A sum of squares for six Majorana fermions with eight couplings

The γᵢ are Hermitian, with γᵢγⱼ + γⱼγᵢ = 2δᵢⱼ, and act on 8 states, of both fermion parities. A string is a Hermitian product such as iγ₁γ₂, and squares to 1. Enclose the lowest eigenvalue E₀ of
  (a) H = −2iγ₄γ₅ − 3γ₁γ₂γ₃γ₅ + 2γ₁γ₂γ₃γ₆ − γ₁γ₂γ₄γ₅ − 3γ₁γ₃γ₄γ₆ + 3γ₁γ₄γ₅γ₆ + 2γ₂γ₃γ₄γ₆ + 4γ₂γ₃γ₅γ₆
  (b) H = −iγ₄γ₅ − γ₁γ₂γ₃γ₅ − γ₁γ₂γ₃γ₆ − γ₁γ₂γ₄γ₅ − γ₁γ₃γ₄γ₆ + γ₁γ₄γ₅γ₆ − γ₂γ₃γ₄γ₆ + γ₂γ₃γ₅γ₆

Bounds are rounded outwards (lower ones down, upper ones up). Unless stated otherwise, percentages come from the rounded numbers as printed.

(a) Giving each term its own lowest eigenvalue, E₀ ≥ −20. The aim is to write the energy as a constant plus squares A†A, whose means cannot be negative. Take
  A₁ = 6γ₁γ₂γ₃γ₅ + 4γ₁γ₄γ₅γ₆ − 3γ₁γ₆ + 2γ₅γ₆ + iγ₁γ₂γ₃γ₄ + 2γ₂γ₄γ₅γ₆
    A₁†A₁ = 70 + 48γ₂γ₃γ₄γ₆ + 36γ₂γ₃γ₅γ₆ + 24γ₁γ₂γ₃γ₆ − 12iγ₄γ₅ − 24γ₁γ₃γ₄γ₆ − 12γ₁γ₂γ₄γ₅ − 4iγ₁γ₂γ₃γ₄γ₅γ₆
  A₂ = 4γ₁γ₂γ₄γ₅ + γ₁γ₃γ₄γ₆ − 6γ₂γ₃γ₅γ₆ + 6γ₁γ₂γ₃γ₄ − γ₃γ₄γ₅γ₆
    A₂² = 90 + 8γ₂γ₃γ₅γ₆ − 48γ₁γ₃γ₄γ₆ + 8γ₁γ₂γ₃γ₆ − 12γ₁γ₂γ₄γ₅ + 72γ₁γ₄γ₅γ₆ + 12γ₁γ₂γ₅γ₆
  A₃ = 6γ₅ + 3iγ₄ + 6γ₁γ₂γ₃ − 2γ₂γ₃γ₅ − 4γ₁γ₅γ₆ + γ₃γ₅γ₆
    A₃†A₃ = 102 − 36iγ₄γ₅ − 72γ₁γ₂γ₃γ₅ + 48γ₂γ₃γ₅γ₆ − 12γ₁γ₂γ₅γ₆ + 16γ₁γ₂γ₃γ₆
Let W = A₁†A₁ + A₂² + A₃†A₃, and compare it with the energy term by term:
operator | coefficient in W | in 24H
iγ₄γ₅ | −12 − 36 = −48 | −48
γ₁γ₂γ₃γ₅ | −72 | −72
γ₁γ₂γ₃γ₆ | 24 + 8 + 16 = 48 | 48
γ₁γ₂γ₄γ₅ | −12 − 12 = −24 | −24
γ₁γ₃γ₄γ₆ | −24 − 48 = −72 | −72
γ₁γ₄γ₅γ₆ | 72 | 72
γ₂γ₃γ₄γ₆ | 48 | 48
γ₂γ₃γ₅γ₆ | 36 + 8 + 48 = 92 | 96
iγ₁γ₂γ₃γ₄γ₅γ₆ | −4 | 0
γ₁γ₂γ₅γ₆ | 12 − 12 = 0 | 0
1 | 70 + 90 + 102 = 262 | 0
So 24H = W − 262 + 4γ₂γ₃γ₅γ₆ + 4iγ₁γ₂γ₃γ₄γ₅γ₆. As ⟨W⟩ ≥ 0 and no string's mean exceeds 1 in size, E₀ ≥ (−262 − 4 − 4)/24 = −45/4 = −11.25.

For an upper bound, start from the state with iγ₂γ₃ = iγ₄γ₅ = iγ₁γ₆ = 1. With c = cos θ and s = sin θ, U = exp(iθG/2) has U†PU = cP + i·sPG if P anticommutes with G. Apply U in turn for
  G = iγ₅γ₆, c₁ = 3/5, s₁ = 4/5
  G = iγ₁γ₅, c₂ = 21/29, s₂ = 20/29
  G = iγ₃γ₅, c₃ = 12/13, s₃ = −5/13
Only products of the fixed strings have nonzero means in the starting state, so ⟨iγ₄γ₅⟩ = c₁c₂c₃ = 756/1885, ⟨γ₁γ₂γ₃γ₅⟩ = s₁ = 4/5, ⟨γ₁γ₂γ₃γ₆⟩ = −c₁c₂c₃ = −756/1885, ⟨γ₁γ₂γ₄γ₅⟩ = c₁s₂s₃ = −60/377, ⟨γ₁γ₃γ₄γ₆⟩ = −s₃ = 5/13, ⟨γ₁γ₄γ₅γ₆⟩ = −c₃ = −12/13, ⟨γ₂γ₃γ₄γ₆⟩ = −s₁c₃ = −48/65, ⟨γ₂γ₃γ₅γ₆⟩ = −c₁s₂ = −12/29. This gives ⟨H⟩ = −2·(756/1885) − 3·(4/5) + 2·(−756/1885) + 60/377 − 3·(5/13) + 3·(−12/13) + 2·(−48/65) + 4·(−12/29) ≤ −10.9002.

Hence −11.25 ≤ E₀ ≤ −10.9002, a gap of 3.2% of the trial energy's depth below the spectrum's mean (at 0). Numerically (uncertified) E₀ ≈ −11.0494, so the lower bound has 57% of the slack. Of the unrounded lower bound's slack in the ground state, in shares rounded to add up, the squares in turn hold 25%, 25%, 9%, and the leftover terms 41%.

(b) Term by term, E₀ ≥ −8. Take
  A₁ = 1 − γ₁γ₂γ₄γ₅ − γ₁γ₄γ₅γ₆ + 6γ₂γ₃γ₅γ₆ + 3γ₁γ₅ + 2γ₄γ₅ − 2γ₁γ₆ + 3iγ₂γ₃γ₄γ₆ + γ₁γ₃γ₅γ₆
    A₁†A₁ = 66 − 2γ₁γ₂γ₄γ₅ + 6γ₁γ₄γ₅γ₆ + 12γ₂γ₃γ₅γ₆ − 36iγ₄γ₅ − 22γ₂γ₃γ₄γ₆ + 2γ₁γ₃γ₅γ₆ − 16γ₁γ₃γ₄γ₆ − 4γ₂γ₄γ₅γ₆ + 12γ₁γ₂γ₃γ₄ − 24γ₁γ₂γ₃γ₅ − 36γ₁γ₂γ₃γ₆ + 18iγ₁γ₂γ₃γ₄γ₅γ₆
  A₂ = iγ₁γ₃γ₄ − 3iγ₂γ₃γ₄ − 3iγ₁γ₃γ₅ − 2iγ₁γ₄γ₅ + 6iγ₂γ₄γ₅ + 8iγ₁γ₂γ₆ + 3iγ₃γ₅γ₆ + 6iγ₄γ₅γ₆
    A₂² = 168 − 48γ₁γ₂γ₃γ₅ − 52γ₂γ₃γ₄γ₆ + 102γ₁γ₄γ₅γ₆ − 12γ₁γ₃γ₅γ₆ − 114γ₁γ₂γ₄γ₅ − 72γ₁γ₃γ₄γ₆ + 14γ₂γ₄γ₅γ₆ + 84γ₂γ₃γ₅γ₆ − 36γ₁γ₂γ₃γ₄
Let W = 3A₁†A₁ + A₂²:
operator | in W | in 120H
iγ₄γ₅ | 3·(−36) = −108 | −120
γ₁γ₂γ₃γ₅ | 3·(−24) − 48 = −120 | −120
γ₁γ₂γ₃γ₆ | 3·(−36) = −108 | −120
γ₁γ₂γ₄γ₅ | 3·(−2) − 114 = −120 | −120
γ₁γ₃γ₄γ₆ | 3·(−16) − 72 = −120 | −120
γ₁γ₄γ₅γ₆ | 3·6 + 102 = 120 | 120
γ₂γ₃γ₄γ₆ | 3·(−22) − 52 = −118 | −120
γ₂γ₃γ₅γ₆ | 3·12 + 84 = 120 | 120
γ₁γ₃γ₅γ₆ | 3·2 − 12 = −6 | 0
γ₂γ₄γ₅γ₆ | 3·(−4) + 14 = 2 | 0
γ₁γ₂γ₃γ₄ | 3·12 − 36 = 0 | 0
iγ₁γ₂γ₃γ₄γ₅γ₆ | 3·18 = 54 | 0
1 | 3·66 + 168 = 366 | 0
So 120H = W − 366 − 12iγ₄γ₅ − 12γ₁γ₂γ₃γ₆ − 2γ₂γ₃γ₄γ₆ + 6γ₁γ₃γ₅γ₆ − 2γ₂γ₄γ₅γ₆ − 54iγ₁γ₂γ₃γ₄γ₅γ₆. Thus E₀ ≥ (−366 − 12 − 12 − 2 − 6 − 2 − 54)/120 = −227/60 ≥ −3.7834.

For an upper bound, start from the state with iγ₂γ₃ = −1, iγ₄γ₅ = iγ₁γ₆ = 1. Apply U in turn for
  G = iγ₂γ₆, c₁ = 21/29, s₁ = 20/29
  G = iγ₃γ₅, c₂ = 40/41, s₂ = −9/41
Then ⟨iγ₄γ₅⟩ = ⟨γ₁γ₂γ₃γ₆⟩ = c₂ = 40/41, ⟨γ₁γ₂γ₃γ₅⟩ = ⟨γ₂γ₃γ₄γ₆⟩ = ⟨γ₂γ₃γ₅γ₆⟩ = 0, ⟨γ₁γ₂γ₄γ₅⟩ = s₁c₂ = 800/1189, ⟨γ₁γ₃γ₄γ₆⟩ = −c₁s₂ = 189/1189, ⟨γ₁γ₄γ₅γ₆⟩ = −c₁c₂ = −840/1189. This gives ⟨H⟩ = −40/41 − 40/41 − 800/1189 − 189/1189 − 840/1189 = −4149/1189 ≤ −3.4894.

Hence −3.7834 ≤ E₀ ≤ −3.4894, a gap of 8.4% of the trial energy's depth below the spectrum's mean (at 0). Numerically E₀ ≈ −3.6272, so the lower bound has 53% of the slack. The squares hold 15%, 28%, and the leftover terms 57%.